Closed-form bounds for a 16-site piece of the square lattice in the Hubbard model

The sites, with one orbital each, lie on a square grid:

 1   2
 3   4   5   6   7   8
         9  10  11  12
        13  14  15
                16

The 21 nearest-neighbour bonds are 1–2, 3–4–5–6–7–8, 9–10–11–12, 13–14–15–16, 1–3, 2–4, 5–9, 6–10, 7–11, 8–12, 9–13, 10–14 and 11–15. The Hamiltonian is H = −t Σ hᵢⱼ + U Σ nᵢ↑nᵢ↓, where hᵢⱼ = Σσ (c†ᵢσ cⱼσ + h.c.) hops along a bond. Here t = 1 and U = 8, so energies are in units of t.

We bracket E₀, the lowest energy of this finite lattice model with 16 electrons, from the bond graph and its spectrum. Working figures are rounded, while bounds come from interval arithmetic.

Bounds are rounded outwards (lower ones down, upper ones up), and working figures to the nearest. Gaps and percentages come from the printed bounds.

The graph is bipartite, with the eight sites 1, 4, 6, 8, 9, 11, 14 and 16 on one sublattice and eight on the other, so by Lieb's theorem the ground state has spin 0. Its adjacency matrix A has two zero eigenvalues, and the others are ±x, where y = x² solves y⁷ − 21y⁶ + 159y⁵ − 550y⁴ + 888y³ − 604y² + 154y − 10 = 0. So x = 2.9951, 2.2032, 1.8599, 1.5844, 0.8591, 0.6087 and 0.3110. Dropping the repulsion gives E₀ ≥ −2Σx ≥ −20.843.

At half filling the repulsion equals 4Σ(nᵢ − 1)². Shared equally among each site's bonds, it leaves 21 dimers, whose lowest states are singlets at w/2 − √(w²/4 + 4), with w the mean of 8/degree over the two ends.

degrees | bonds | w | energy ≥
1 and 3 | 1 | 16/3 | −0.6667
2 and 2 | 3 | 4 | −0.8285
2 and 3 | 5 | 10/3 | −0.9368
2 and 4 | 1 | 3 | −1.0000
3 and 3 | 5 | 8/3 | −1.0704
3 and 4 | 5 | 7/3 | −1.1488
4 and 4 | 1 | 2 | −1.2361

These add up to −21.1683, worse than dropping the repulsion. Give each site all of its repulsion and half of each hop. Its d neighbours act as one orbital with hopping √d/2, so that star's lowest energy is 2 − √(4 + d). With one of degree 1, six of degree 2, seven of degree 3 and two of degree 4, E₀ ≥ −0.2361 − 6×0.4495 − 7×0.6458 − 2×0.8285 = −9.1107.

Langer and Mattis's bound splits H − 32 by spin, into two copies of Tσ + 2Σsᵢ(nᵢσ − ½), where Tσ is one spin's hopping and sᵢ = 2nᵢ,−σ − 1 = ±1 is conserved. With s the diagonal matrix of those signs, each is at least −½tr√(A² + 4 − 2(As + sA)). Changing sign on one sublattice reverses only the last term, so by concavity it can be dropped:
E₀ ≥ 32 − tr√(A² + 4) ≈ 32 − 2(3.6015 + 2.9756 + 2.7312 + 2.5515 + 2.1767 + 2.0906 + 2.0240) − 2×2 = −8.3022, and the certified bound is E₀ ≥ −8.303.

For upper bounds, let the two spins fill the negative levels of −A with opposite staggered potentials ±Δ. At Δ = 3.7, with ω = √(x² + Δ²), each eigenvalue ±x contributes −x²/ω to the hopping energy and Δ/ω to the total staggered moment.

x | eigenvalues | ω | x²/ω | Δ/ω
2.9951 | 2 | 4.760 | 1.885 | 0.777
2.2032 | 2 | 4.306 | 1.127 | 0.859
1.8599 | 2 | 4.141 | 0.835 | 0.894
1.5844 | 2 | 4.025 | 0.624 | 0.919
0.8591 | 2 | 3.798 | 0.194 | 0.974
0.6087 | 2 | 3.750 | 0.099 | 0.987
0.3110 | 2 | 3.713 | 0.026 | 0.996
0.0000 | 2 | 3.700 | 0.000 | 1.000

The hopping energy is −9.580, and the moment per site is m = 0.9258. Each site's double occupancy is (1 − mᵢ²)/4, and uneven moments only lower the total, so this spin-density wave's repulsion is at most 32(1 − m²) ≈ 4.573, and E₀ ≤ −5.007. A self-consistent unrestricted determinant reaches −5.020, with |n↑ − n↓| = 0.97 (16), 0.94 (1, 2, 3, 8, 12, 13), 0.92 (6, 7, 9, 14), 0.91 (4, 5, 15) and 0.89 (10, 11) on the sites in brackets.

A product of singlets puts the two-electron ground state on 1–3, 2–4, 5–6, 7–11, 8–12, 9–13, 10–14 and 15–16 (4 − √20 = −0.47214 each). The other 13 bonds average to zero, so E₀ ≤ −3.777.

With the unrestricted determinant, −8.303 ≤ E₀ ≤ −5.020, a gap of 65% of that state's binding energy from separate sites. Redoing the closed-form constructions at other U gives:

U | E₀ ≥ | ≤ spin-density wave | ≤ product of singlets | gap to the best of these
0.5 | −19.216 | −18.884 | −14.124 | 1.8%
1 | −17.811 | −16.963 | −12.492 | 5.0%
2 | −15.508 | −13.508 | −9.888 | 15%
4 | −12.198 | −8.933 | −6.627 | 37%
16 | −4.854 | −2.592 | −1.969 | 87%